When do the charges 5 and −6 bind the state (0,2,0)?

An electron in ℝ³ has H = −½Δ − 5/r_A + 6/r_B in atomic units, with A and B fixed R apart. In ξ = (r_A+r_B)/R and η = (r_B−r_A)/R, that state has axial angular momentum m = 0, no node in ξ and 2 nodes in η. We enclose the critical distance R* beyond which its energy E is negative.

Bounds are rounded outwards (lower ones down, upper ones up). Gaps and percentages come from the printed bounds, and the last table's shares are rounded down.

Far apart it is A's n = 3 parabolic state with n₁ = 0 and n₂ = 2, and E ≈ −25/18 + 6/R + 54/(5R²), whose first two terms cancel at R = 4.32. By scaling, a level once bound stays so as R grows. At zero energy, 2r_Ar_B·H splits into X = −∂(ξ²−1)∂ + Rξ and Y = −∂(1−η²)∂ − 11Rη. The state is bound exactly when X's lowest eigenvalue α and Y's third β have α + β < 0.
Put κ² = 2R and x = κ(ξ−1). Expand in Laguerre functions, f = e^(−x/2) Σ cₖLₖ(x). X is the diagonal κ(2k+1) + κ²/2 + ¼, plus D†D with D = x d/dx + ½. D†D is a sum of squares, Σ ¼[k·cₖ₋₁ − (k+1)cₖ₊₁]². On series Σ (2l+1)uₗPₗ(η) of Legendre polynomials, Y has the form Σ [(2l+1)(l²+l−11R)uₗ² + 11R(l+1)(uₗ−uₗ₊₁)²]. Dropping squares lowers every eigenvalue, setting coefficients to zero raises it, and the negative pivots of Gaussian elimination count a form's negative eigenvalues. Forms are shown rounded, but their pivots come from the exact ones.

Take κ = 3.25, so R = 5.28125, and drop the squares that reach k ≥ 2 or l ≥ 10. X − 8.5 leaves a tail ≥ 13.2 and
0.2813c₀² + 6.781c₁² + 0.25c₁²,
with the pivots 0.281 (c₀), 7.03 (c₁), so α ≥ 8.5. Y + 8.5 leaves a tail ≥ 60.4 and this matrix:
l | diagonal | to l+1 | pivot
0 | 8.5 | −58.09 | 8.50
1 | 31.5 | −116.2 | −366
2 | 72.5 | −174.3 | 109
3 | 143.5 | −232.4 | −134
4 | 256.5 | −290.5 | 659
5 | 423.5 | −348.6 | 296
6 | 656.5 | −406.7 | 245
7 | 967.5 | −464.8 | 294
8 | 1369 | −522.8 | 633
9 | 1291 | – | 859
With 2 negative pivots, β ≥ −8.5, so R* ≥ 5.28125.

Take κ = 3.4, so R = 5.78, and zero the coefficients with k ≥ 2 or l ≥ 10. X − 10 leaves the form
−0.57c₀² + 6.23c₁² + 0.25c₁² + 0.25c₀² + 0.25(2c₁)²,
with the pivots −0.320 (c₀), 7.48 (c₁), so α < 10. Y + 10 leaves this matrix:
l | diagonal | to l+1 | pivot
0 | 10 | −63.58 | 10.0
1 | 36 | −127.2 | −368
2 | 80 | −190.7 | 124
3 | 154 | −254.3 | −140
4 | 270 | −317.9 | 733
5 | 440 | −381.5 | 302
6 | 676 | −445.1 | 194
7 | 990 | −508.6 | −28.9
8 | 1394 | −572.2 | 10351
9 | 1900 | – | 1868
With 3 negative pivots, β < −10, so R* < 5.78.

With R tuned, longer cuts close in on R*:
Laguerre terms | Legendre terms | R* ≥ | R* < | gap/R* | time
2 | 4 | 2.23 | none | – | 10 ms
2 | 6 | 4.5 | 11.5 | 127% | 9 ms
2 | 8 | 5.08 | 5.69 | 11% | 10 ms
2 | 10 | 5.453 | 5.519 | 1.2% | 10 ms
3 | 12 | 5.51233 | 5.51290 | 0.010% | 10 ms
4 | 12 | 5.51233 | 5.51290 | 0.010% | 20 ms
6 | 12 | 5.512798 | 5.512850 | 0.00094% | 10 ms
9 | 14 | 5.51284223 | 5.51284229 | 1.1×10⁻⁶% | 30 ms
The estimate 4.32 was 22% too small.

Past 5.51, separation at E < 0 encloses the energy:
R | E | share of −25/18, at least | large-R series
6.1 | [−0.130, −0.129] | 9.2% | −0.115
7.2 | [−0.340, −0.339] | 24% | −0.347
8.8 | [−0.557, −0.556] | 40% | −0.568
11 | [−0.746, −0.745] | 53% | −0.754
17 | [−0.996, −0.995] | 71% | −0.999
28 | [−1.17, −1.16] | 83% | −1.16